Cutting a C₁₄H₁₄ dianion with one hexagon into fragments: lower bounds in the Hubbard model

The neutral parent is C₁₄H₁₄, with the SMILES [CH2]C(=C)c1c([CH2])ccc(C=C)c1C=C. Its 14 carbons, numbered in that order, have one π orbital each, and the 14 bonds are 1–2–3, 4–5–6, 7–8–9–10–11, 12–13–14, 2–4, 4–12, 5–7 and 9–12. The Hamiltonian is H = −t Σ hᵢⱼ + U Σ nᵢ↑nᵢ↓, where hᵢⱼ = Σσ (c†ᵢσ cⱼσ + h.c.) hops along a bond. Here t = 1 and U = 6, so energies are in units of t.

We bound E₀, the lowest energy of this finite lattice model with 16 π electrons, using interacting pieces of at most six atoms.

Bounds are rounded outwards (lower ones down, upper ones up, after a tiny safety margin that can shift even round values). Gaps and percentages come from the printed numbers.

From above, the best determinant found, with Sᶻ = 1, gives 5.606 and a matrix-product state of bond dimension 200 gives E₀ ≤ 3.520, with a hopping energy of −11.8. For a lower bound, put xᵢ = nᵢ − 1 and qᵢ = xᵢ²/2. Since Σxᵢ = 2, the on-site terms equal 6Σqᵢ + 6, and any multiple μ(Σxᵢ − 2) can be subtracted. If H is cut into pieces, E₀ is at least the sum of their lowest eigenvalues, each taken over all electron numbers N and spins S (Anderson's bound).

Start with the bonds. Each term is shared equally among those of the 14 pieces that contain it. Here μ = 3, which leaves a constant of 12. Like pieces share a row.

piece | how many | N, S | energy ≥
−h₁₂ + 6q₁ + 2q₂ − 3x₁ − x₂ | 3 | 3, 1/2 | −1.001
−h₂₄ + 2(q₂ + q₄) − (x₂ + x₄) | 4 | 2, 0 | −1.237
−h₅₇ + 2q₅ + 3q₇ − x₅ − (3/2)x₇ | 4 | 2, 0 | −1.125
−h₇₈ + 3(q₇ + q₈) − (3/2)(x₇ + x₈) | 1 | 2, 0 or 3, 1/2 | −1.001
−h₁₀,₁₁ + 3q₁₀ + 6q₁₁ − (3/2)x₁₀ − 3x₁₁ | 2 | 3, 1/2 | −1.001

So E₀ ≥ 12 − 3×1.001 − 4×1.237 − 4×1.125 − 1.001 − 2×1.001 = −3.454. The pieces' ground states disagree: ⟨q₅⟩ is 0.122 in {5, 7} but 0.250 in {5, 6} (the symmetry-averaged trial state has 0.144). Moving a little of a term to the piece where it contributes the higher energy raises the sum.

The next table tunes the shares, then adds a free-electron piece that spans the whole graph (its minimum is −Σ|one-electron levels|), and then lets overlapping pieces trade terms Sᵢ·Sⱼ, xᵢxⱼ and longer hops that cancel in the sum. Each entry has its own tuned μ. A piece that lies inside a larger one is dropped. A linking piece is a bond that those rings miss, with its neighbours if that makes at most six.

pieces | how many | atoms in each | equal | tuned | free piece | trades | gap/hopping energy | seconds
bonds | 14 | 2 | −3.35 | −3.10 | −0.87 | −0.87 | 37% | 1.8
stars (an atom and its neighbours) | 9 | 3–4 | 1.43 | 2.18 | 2.18 | 2.26 | 11% | 4.2
connected triples | 19 | 3 | 0.02 | 0.84 | 0.99 | 1.35 | 18% | 8.2
hexagons with linking pieces | 5 | 4–6 | 2.06 | 2.73 | 2.73 | 2.94 | 4.9% | 17
connected sets of four | 30 | 4 | 0.24 | 2.30 | 2.30 | 2.43 | 9.2% | 38
bonds with all their neighbours | 9 | 4–6 | 1.30 | 2.67 | 2.67 | 2.91 | 5.2% | 42

For the hexagons with linking pieces, the three steps remove 46%, 0% and 14% of the equal shares' gap.

Here is a whole certificate on the hexagons with linking pieces, with the shares from the column “tuned” rounded. Here μ = 2, which leaves a constant of 10. A piece's slack is its mean in the trial state less its bound.

piece | copies | N, S | energy ≥ | slack
−(h₁₂ + h₂₃ + h₂₄) − 0.25h₄₅ − 0.35h₄,₁₂ + 6(q₁ + q₂ + q₃) + 3.85q₄ + 0.25q₅ + 0.6q₁₂ − 2(x₁ + x₂ + x₃) − 1.2x₄ − 0.15x₁₂ | 1 | 6, 0 | −1.653 | 0.150
−0.5h₄₅ − h₅₆ − 0.55h₅₇ + 0.65q₄ + 4.8q₅ + 6q₆ + 0.9q₇ − 0.2x₄ − 1.65x₅ − 2x₆ − 0.3x₇ | 1 | 5, 1/2 | −1.085 | 0.117
−0.25(h₄₅ + h₄,₁₂) − 0.45h₅₇ − h₇₈ − 0.65h₈₉ − 0.3h₉,₁₂ + 0.85q₄ + 0.95q₅ + 5.1q₇ + 5.2q₈ + 1.8q₉ + 1.1q₁₂ − 0.45x₄ − 0.35x₅ − 1.7x₇ − 1.85x₈ − 0.7x₉ − 0.5x₁₂ | 1 | 7, 1/2 | −1.715 | 0.223
−0.4h₄,₁₂ − 0.35h₉,₁₂ − (h₁₂,₁₃ + h₁₃,₁₄) + 0.65q₄ + 0.45q₉ + 3.8q₁₂ + 6(q₁₃ + q₁₄) − 0.15x₄ − 0.05x₉ − 1.25x₁₂ − 2(x₁₃ + x₁₄) | 1 | 6, 0 | −1.455 | 0.187
−0.35(h₈₉ + h₉,₁₂) − (h₉,₁₀ + h₁₀,₁₁) + 0.8q₈ + 3.75q₉ + 6(q₁₀ + q₁₁) + 0.5q₁₂ − 0.15x₈ − 1.25x₉ − 2(x₁₀ + x₁₁) − 0.1x₁₂ | 1 | 6, 0 | −1.401 | 0.152

So E₀ ≥ 10 − 1.653 − 1.085 − 1.715 − 1.455 − 1.401 = 2.691. The slacks add up to 0.829, which is this certificate's gap, and 27% of that lies in the piece on {4, 5, 7, 8, 9, 12}. The best entry in the table of all the cuts gives 2.94 ≤ E₀ ≤ 3.520.